Free energy of a spin-1 Heisenberg cluster on a sawtooth ring of 3 triangles

Quantum spins a, b, c, d, e, f of size 1 have H = ΣJ S·S′ = a·b + a·f + b·c + c·d + d·e + e·f − 2 (a·c + a·e + c·e). With ħ and Boltzmann's constant 1, bound F = −T ln Z at T = 4.

Bounds are rounded outwards (lower ones down, upper ones up), and the gaps between them come from the printed numbers.

There are 3⁶ = 729 states. With X = S(S + 1) = 2, the means mₙ of Hⁿ over them are m₁ = 0, m₂ = ΣJ²XX′/3 = (6×2² + 3×4×2²)/3 = 24 and, with four triangles, abc, ace, aef and cde, m₃ = (2/3)ΣΠ(JX) − ΣJ³XX′/6 = (2/3)(−3×16 − 64) − (−72)/6 = −188/3. Exact integer traces give the next ones as 1488, −86660/9, 3886544/27, −12427156/9.

Adding angular momenta, b·(a + c) ≥ −3, −2 c·(a + e) ≥ −4, −2 a·e ≥ −2, f·(a + e) ≥ −3 and d·(c + e) ≥ −3, so H ≥ −15. Likewise b·(a + c) ≤ 2, −2 (a·c + a·e + c·e) ≤ 6, f·(a + e) ≤ 2 and d·(c + e) ≤ 2, so H ≤ 12.

Z/729 is the mean over the spectrum of φ(x) = exp(−(1/4)x), whose derivatives alternate in sign. A Gauss, Radau or Lobatto rule replaces the spectrum by a few weighted nodes with the same first K moments. It fixes none, one or both of those two ends as nodes, and the others are the roots of an orthogonal polynomial. By Hermite's remainder it overestimates Z if it has a node at −15, and otherwise underestimates it.
K = 2: Radau gives (8/83) φ(−15) + (75/83) φ(8/5) ≈ 4.098 + 0.606, so F ≥ −32.561.
   Radau gives (6/7) φ(−2) + (1/7) φ(12) ≈ 1.4132 + 0.0071, so F ≤ −27.770.
K = 3: Lobatto gives (227/3933) φ(−15) + 0.8658 φ(−7/117) + 0.07646 φ(12) ≈ 2.454 + 0.879 + 0.004, so F ≥ −31.187.
   Gauss, from the roots of 18x² + 47x − 432, gives 0.3712 φ(−6.376) + 0.6288 φ(3.764) ≈ 1.828 + 0.245, so F ≤ −29.282.
K = 4: Radau, from the roots of 8739x² − 2439x − 169324, gives 0.022040 φ(−15) + 0.46694 φ(−4.264) + 0.51102 φ(4.544) ≈ 0.937 + 1.356 + 0.164, so F ≥ −29.963.
   Radau, from the roots of 2043x² + 10386x − 38929, gives 0.2734 φ(−7.593) + 0.7000 φ(2.509) + 0.02659 φ(12) ≈ 1.825 + 0.374 + 0.001, so F ≤ −29.520.
K = 5: Lobatto, from the roots of 397434x² + 781119x − 7647181, gives 0.015254 φ(−15) + 0.37246 φ(−5.4779) + 0.5983 φ(3.513) + 0.01395 φ(12) ≈ 0.6486 + 1.4650 + 0.2486 + 0.0007, so F ≥ −29.807.
   Gauss, from the roots of x³ + 5.6650x² − 47.208x − 73.295, gives 0.12971 φ(−9.7394) + 0.5097 φ(−1.380) + 0.3606 φ(5.454) ≈ 1.4805 + 0.7197 + 0.0922, so F ≤ −29.685.
K = 6: Radau, from the roots of x³ + 2.1613x² − 46.230x − 5.4062, gives 0.007363 φ(−15) + 0.19559 φ(−7.9155) + 0.5045 φ(−0.1163) + 0.2925 φ(5.871) ≈ 0.3131 + 1.4150 + 0.5194 + 0.0674, so F ≥ −29.725.
   Radau, from the roots of x³ + 8.18702x² − 34.3870x − 121.350, gives 0.0990195 φ(−10.3742) + 0.4500 φ(−2.497) + 0.4457 φ(4.684) + 0.005256 φ(12) ≈ 1.3246 + 0.8401 + 0.1382 + 0.0003, so F ≤ −29.703.

Twenty traces took 0.4 s. Gaps are relative to −T ln 729 − F, which is 3.35 at the last row's midpoint.
K | F ≥ | F ≤ | gap
6 | −29.725 | −29.703 | 0.66%
7 | −29.7175 | −29.7132 | 0.13%
8 | −29.71464 | −29.71406 | 0.017%
9 | −29.714454 | −29.714363 | 0.0027%
10 | −29.714394 | −29.714382 | 0.00036%
11 | −29.7143898 | −29.7143882 | 4.8×10⁻⁵%
For the lower bound at K = 6, the bond-by-bond floor −18 gives −29.733, and the floor −14.27 from a certified diagonalization gives −29.723.

The susceptibility has χT = tr M²e^(−H/T)/Z, with M = ΣSᶻ. The same rules bound that trace, on the spectrum weighted by M², and it is divided by the opposite bound on Z. The mean of M² over all states is ΣX/3 = 4, that of M²H is (2/9)ΣJXX′ = 0, and higher powers of H give 728/9, −1136/9, 34472/9, −1340560/81. With K = 12:
T | F ≥ | F ≤ | χT ≥ | χT ≤
16 | −106.255 | −106.254 | 3.965 | 3.966
8 | −54.367 | −54.366 | 3.846 | 3.847
4 | −29.715 | −29.714 | 3.353 | 3.354
2 | −19.305 | −19.303 | 2.129 | 2.130
1 | −15.67 | −15.63 | 0.91 | 0.99